A sum of squares for a multi-spin Ising model in a transverse field on a graph of five sites and six bonds

Each site has a spin ½ with Pauli matrices X, Y, Z, and a string is a product of these. Enclose the lowest eigenvalue E₀ of
  (a) H = 3Z₁Z₂Z₃ + 3Z₂Z₃Z₄ − 3X₁ − X₂ − 4X₃ − 3X₄ − X₅
  (b) H = Z₁Z₂Z₃ + Z₂Z₃Z₄ − X₁ − 5X₂ − X₃ − X₄ − X₅

Bounds are rounded outwards (lower ones down, upper ones up). Unless stated otherwise, percentages come from the rounded numbers as printed.

(a) Giving each term its own lowest eigenvalue, E₀ ≥ −18. The aim is to write the energy as a constant plus squares A†A, whose means cannot be negative. H is unchanged by the site permutation (1 4). Average the ground state over the group that this generates, and write ≃ between operators that then have equal means. Then H ≃ 6Z₁Z₂Z₃ − 6X₁ − X₂ − 4X₃ − X₅. In A†A, two strings with real coefficients leave a cross term only if they commute, and a relative factor i reverses that. Take
  A₁ = 9 − 10X₄ + 3iZ₂Z₃Y₄ − Z₁Z₄
    A₁†A₁ = 191 − 180X₄ − 18Z₁Z₄ + 60Z₂Z₃Z₄ − 6Z₁Z₂Z₃X₄ ≃ 191 − 180X₁ − 18Z₁Z₄ + 60Z₁Z₂Z₃ − 6Z₁Z₂Z₃X₄
  A₂ = 6 + 2Z₁Z₂Z₃ + 2Z₂Z₃Z₄ − X₂ − 4X₃
    A₂² = 61 + 24Z₁Z₂Z₃ + 24Z₂Z₃Z₄ − 12X₂ − 48X₃ + 8Z₁Z₄ + 8X₂X₃ ≃ 61 + 48Z₁Z₂Z₃ − 12X₂ − 48X₃ + 8Z₁Z₄ + 8X₂X₃
Let W = 2A₁†A₁ + 5A₂², and compare it with the energy term by term:
operator | coefficient in W | in 60H
Z₁Z₂Z₃ | 2·60 + 5·48 = 360 | 360
X₁ | 2·(−180) = −360 | −360
X₂ | 5·(−12) = −60 | −60
X₃ | 5·(−48) = −240 | −240
X₅ | 0 | −60
Z₁Z₄ | 2·(−18) + 5·8 = 4 | 0
Z₁Z₂Z₃X₄ | 2·(−6) = −12 | 0
X₂X₃ | 5·8 = 40 | 0
1 | 2·191 + 5·61 = 687 | 0
So 60H ≃ W − 687 − 60X₅ − 4Z₁Z₄ + 12Z₁Z₂Z₃X₄ − 40X₂X₃. As ⟨W⟩ ≥ 0 and no string's mean exceeds 1 in size, E₀ ≥ (−687 − 60 − 4 − 12 − 40)/60 = −803/60 ≥ −13.3834.

For an upper bound, start from the state with X₁ = X₂ = X₃ = X₄ = X₅ = 1. With c = cos θ and s = sin θ, U = exp(iθG/2) has U†PU = cP + i·sPG if P anticommutes with G. Apply U in turn for
  G = Z₁Z₂Y₃, c₁ = 12/13, s₁ = −5/13
  G = Z₂Z₃Y₄, c₂ = 12/13, s₂ = −5/13
Only products of the fixed strings have nonzero means in the starting state, so ⟨Z₁Z₂Z₃⟩ = s₁ = −5/13, ⟨Z₂Z₃Z₄⟩ = s₂ = −5/13, ⟨X₁⟩ = c₁ = 12/13, ⟨X₂⟩ = ⟨X₃⟩ = c₁c₂ = 144/169, ⟨X₄⟩ = c₂ = 12/13, ⟨X₅⟩ = 1. This gives ⟨H⟩ = 3·(−5/13) + 3·(−5/13) − 3·(12/13) − 144/169 − 4·(144/169) − 3·(12/13) − 1 = −2215/169 ≤ −13.1065.

Hence −13.3834 ≤ E₀ ≤ −13.1065, a gap of 2.1% of the trial energy's depth below the spectrum's mean (at 0). Numerically (uncertified) E₀ ≈ −13.1413, so the lower bound has 87% of the slack. Of the unrounded lower bound's slack in the ground state, in shares rounded to add up, the squares in turn hold 6%, 17%, and the leftover terms 77%.

(b) Term by term, E₀ ≥ −11. Average as before. Then H ≃ 2Z₁Z₂Z₃ − 2X₁ − 5X₂ − X₃ − X₅. Take
  A₁ = 6 − 6X₁ − Z₁Z₄
    A₁² = 73 − 72X₁ − 12Z₁Z₄
  A₂ = 6 + Z₁Z₂Z₃ + Z₂Z₃Z₄ − 5X₂ − X₃
    A₂² = 64 + 12Z₁Z₂Z₃ + 12Z₂Z₃Z₄ − 60X₂ − 12X₃ + 2Z₁Z₄ + 10X₂X₃ ≃ 64 + 24Z₁Z₂Z₃ − 60X₂ − 12X₃ + 2Z₁Z₄ + 10X₂X₃
Let W = A₁² + 6A₂²:
operator | in W | in 72H
Z₁Z₂Z₃ | 6·24 = 144 | 144
X₁ | −72 | −144
X₂ | 6·(−60) = −360 | −360
X₃ | 6·(−12) = −72 | −72
X₅ | 0 | −72
Z₁Z₄ | −12 + 6·2 = 0 | 0
X₂X₃ | 6·10 = 60 | 0
1 | 73 + 6·64 = 457 | 0
So 72H ≃ W − 457 − 72X₁ − 72X₅ − 60X₂X₃. Thus E₀ ≥ (−457 − 72 − 72 − 60)/72 = −661/72 ≥ −9.1806.

For an upper bound, take these blocks side by side (unnormalized, with Z = 1 on ↑):
  |↑⟩ + |↓⟩ on site 1, with ⟨X₁⟩ = 1, ⟨Z₁⟩ = 0
  6|↑↑↑⟩ + 7|↑↑↓⟩ + 7|↑↓↑⟩ + 6|↑↓↓⟩ + 7|↓↑↑⟩ + 6|↓↑↓⟩ + 6|↓↓↑⟩ + 7|↓↓↓⟩ on sites 2, 3 and 4, with ⟨X₂⟩ = ⟨X₃⟩ = ⟨X₄⟩ = 84/85, ⟨Z₂Z₃⟩ = 0, ⟨Z₂Z₃Z₄⟩ = −13/85
  |↑⟩ + |↓⟩ on site 5, with ⟨X₅⟩ = 1
A term's mean is the product of its parts' means in the blocks. This gives ⟨H⟩ = −13/85 − 1 − 5·(84/85) − 84/85 − 84/85 − 1 = −771/85 ≤ −9.0705.

Hence −9.1806 ≤ E₀ ≤ −9.0705, a gap of 1.2% of the trial energy's depth below the spectrum's mean (at 0). Numerically E₀ ≈ −9.1464, so the upper bound has 69% of the slack. The squares hold 40%, 22%, and the leftover terms 38%.